Bounds on the magnetization of the infinite-U Hubbard model on a chain with four-rings and four sites per cell at n = 3/4

Spin-½ electrons move on an infinite one-dimensional lattice with sites A, B, C and D in each cell, and the operators c are projected so that no site is doubly occupied. Each cell's bonds, with the far end's cell offset in brackets, are of three types:
  α: A–D, B–C
  β: C–D
  γ: C–D(1), D–C(1)
Coordination numbers are 1 for A and B, and 4 for C and D.

  H = −Σ_bonds t T_ij,

with T_ij = Σ_σ (c†_iσ c_jσ + h.c.) and n_i = n_i↑ + n_i↓. Here t = 1. There are n = 3/4 electrons per site, or 3 per cell. Let m be twice the total Sᶻ per site, and e(m) the lowest energy per site at that m. How large can m be in a ground state, with and without a field term −b m?

Bounds are rounded outwards (lower ones down, upper ones up), and the lines' intercepts down. Percentages come from the printed numbers.

Lower bounds come from Anderson's argument. In a symmetry-averaged state equivalent terms have equal means, so one cell of H − μ Σ n_i − 2bSᶻ has the same mean as any cluster operator h with the same total coefficient for each type of term. That mean is at least the lowest level of h over all particle numbers. The equivalent sites are A ~ B and C ~ D. The coefficients are optimized on the sites C0 A1 C1 D1 C2, and then on A0 C0 D0 A1 B1 C1 D1 C2 D2, in 7 s a point. Sites are named by position, so B1 is site B of cell 1. Upper bounds are from matrix-product states of bond dimension up to 56. The gap between the two is given relative to the energy 0.531 that the lowest trial state gains over uncorrelated sites, filled at random. These have energy 0.

At m = 1/12, with sites numbered from 1 as listed, the coefficients on five sites, at μ = 1.21 and b = 0, round to
  h = −2 T_24 − T_34 − 2(T_14 + T_45)/2 − 2.42 n_2 − 0.47(n_1 + n_5)/2 − 0.24 n_3 − 1.71 n_4.
With 0, 1, 2, … electrons the lowest levels are about 0.00, −4.42, −5.78, −6.148, −6.147, −4.84. The proved minimum gives e ≥ [−6.1480 + 1.21 × 3]/4 ≥ −0.630.

At m = 7/12, the coefficients on five sites, at μ = 1.05 and b = 0.07, round to
  h = −2 T_24 − T_34 − 2(T_14 + T_45)/2 − 2.1 n_2 − 0.27(n_1 + n_5)/2 − 0.14 n_3 − 1.69 n_4 − 0.28 Sᶻ_2 − 0.13(Sᶻ_1 + Sᶻ_5)/2 − 0.07 Sᶻ_3 − 0.08 Sᶻ_4.
The levels are about 0.00, −4.35, −5.49, −5.829, −5.833, −4.48. The proved minimum gives e ≥ [−5.8331 + 1.05 × 3 + 0.07 × 7/3]/4 ≥ −0.630.

The table's other lower bounds, including all those on 9 sites, come from separate certificates that are not shown. Unless stated otherwise, what follows uses the better lower bound in each row. Full polarization is m = 3/4. Each certificate holds at every m, as a line of slope b below e(m).
m | lower bound, 5 sites | lower bound, 9 sites | upper bound | gap | the better bound's line
0 | −0.630 | −0.579 | −0.531 | 9.0% | −0.579
1/12 | −0.630 | −0.579 | −0.517 | 12% | −0.579
1/4 | −0.630 | −0.579 | −0.531 | 9.0% | −0.58 + 0.002m
5/12 | −0.630 | −0.579 | −0.530 | 9.2% | −0.581 + 0.004m
1/2 | −0.630 | −0.578 | −0.530 | 9.0% | −0.585 + 0.014m
7/12 | −0.630 | −0.574 | −0.512 | 12% | −0.623 + 0.083m
3/4 | −0.592 | −0.552 | −0.502 | 9.4% | –
At full polarization any large enough b will do, so no line is listed.

Without a field, no line may lie above a trial energy at the ground state's m. Here the state with m = 0 reaches −0.531, and the table's lines give no useful limit on m. By convexity and spin reversal e(0) is the minimum, so full polarization costs at most −0.502 + 0.579 = 0.077 per site. These bounds do not show that it costs anything.

Convexity also brackets the field that holds a given m between chords (lower limits under 0.01 are left out):
  m = 1/12: b ≤ (−0.502 + 0.579)/(2/3) ≤ 0.12
  m = 1/4: b ≤ (−0.502 + 0.579)/0.5 ≤ 0.16
  m = 5/12: b ≤ (−0.502 + 0.579)/(1/3) ≤ 0.24
  m = 1/2: b ≤ (−0.502 + 0.578)/0.25 ≤ 0.31
  m = 7/12: b ≤ (−0.502 + 0.574)/(1/6) ≤ 0.44